Frenkel–Kontorova chain in the potential 2(1 − cos x)

An infinite classical chain has atoms at real positions xᵢ, measured as phases of the substrate (radians in H), and H = Σ [W(xᵢ₊₁ − xᵢ) + V(xᵢ)], with W(d) = (d − a)²/2 and V(x) = 2(1 − cos x). Bound the least energy per site, E₀, over all configurations and mean spacings, for a = 45°, 65°, 100°, 110°, 150° and 170°.

Bounds are rounded outwards (lower ones down, upper ones up). Gaps come from the printed bounds.

Give the link from x to y the energy W(y − x) + (V(x) + V(y))/2 + u(y) − u(x). For any bounded u the last two terms telescope, so the cheapest link bounds E₀ from below. The symmetry (x, y) → (−y, −x) allows an odd u, so take u = Σ bₘ sin mx, with m = 1 to n. A linear program chooses the bₘ, and interval arithmetic on a refined grid, with a bound on the curvature between its points, proves each minimum. By periodicity only |y − x − a| ≤ π matters.

For a = 45°, the trial state, from a search of periodic ones, has every x = 0°. It gives E₀ ≤ 0.30843, while states with mean steps of 51.4° and 60° lie 269% and 314% higher (such comparisons use unrounded energies, and omit rivals with periods over 7 sites, which can lie closer or slightly lower). With u = 0 a cheapest link runs from about −15° to 15°, and changes sin x by 0.52, which a chain cannot do on average. Percentages are relative to the upper bound.

n | bₘ | lower bound | gap
0 | – | 0.102 | 67%
1 | 0.8 | 0.30835 | 0.026%

For a = 65°, the trial state has every x = 0°. It gives E₀ ≤ 0.64351, while states with mean steps of 51.4° and 60° lie 80% and 94% higher. With u = 0 a cheapest link runs from about −22° to 22°, and changes sin x by 0.75.

n | bₘ | lower bound | gap
0 | – | 0.212 | 67%
1 | 1.14 | 0.64349 | 0.0031%

For a = 100°, the trial state takes x = 22.6°, 89.3°, 270.7°, 337.4°, 360° and repeats 360° further on, a mean step of 72°. It gives E₀ ≤ 1.48604, while states with mean steps of 60° and 51.4° lie 0.044% and 0.31% higher. With u = 0 a cheapest link runs from about −34° to 34°, and changes sin x by 1.1.

n | bₘ | lower bound | gap
0 | – | 0.497 | 67%
1 | 0.84 | 1.238 | 17%
2 | 0.758, 0.268 | 1.4514 | 2.3%
3 | 0.8131, 0.1898, 0.0645 | 1.47741 | 0.58%
5 | not listed | 1.48217 | 0.26%
8 | not listed | 1.48530 | 0.050%

For a = 110°, the trial state takes x = −17.7°, 17.7°, 87.7°, 272.3° and repeats 360° further on, a mean step of 90°. It gives E₀ ≤ 1.55287, while states with mean steps of 102.9° and 72° lie 1.1% and 2.2% higher. With u = 0 a cheapest link runs from about −38° to 38°, and changes sin x by 1.2.

n | bₘ | lower bound | gap
0 | – | 0.599 | 61%
1 | 0.7 | 1.327 | 15%
2 | 0.5945, 0.2094 | 1.5427 | 0.65%
3 | 0.615, 0.177, 0.021 | 1.55093 | 0.12%

For a = 150°, the trial state takes x = 0°, 96.9°, 307.5°, 427.3°, 652.7°, 772.5°, 983.1° and repeats 1080° further on, a mean step of 154.3°. It gives E₀ ≤ 1.66046, while states with mean steps of 144° and 180° lie 0.13% and 0.70% higher. With u = 0 a cheapest link runs from about −52° to 52°, and changes sin x by 1.6.

n | bₘ | lower bound | gap
0 | – | 1.090 | 34%
1 | 0.27 | 1.499 | 9.7%
2 | 0.15, 0.14 | 1.5938 | 4.0%
3 | 0.237, 0.064, 0.106 | 1.6394 | 1.3%
5 | not listed | 1.65804 | 0.15%

For a = 170°, the trial state takes x = 64.2°, 295.8° and repeats 360° further on, a mean step of 180°. It gives E₀ ≤ 1.55030, while states with mean steps of 154.3° and 144° lie 9.4% and 14% higher. With u = 0 a cheapest link runs from about −60° to 60°, and changes sin x by 1.7.

n | bₘ | lower bound | gap
0 | – | 1.380 | 11%
1 | 0.087 | 1.5309 | 1.3%
2 | −0.026, 0.130 | 1.55005 | 0.016%

The lower bounds took 4 s.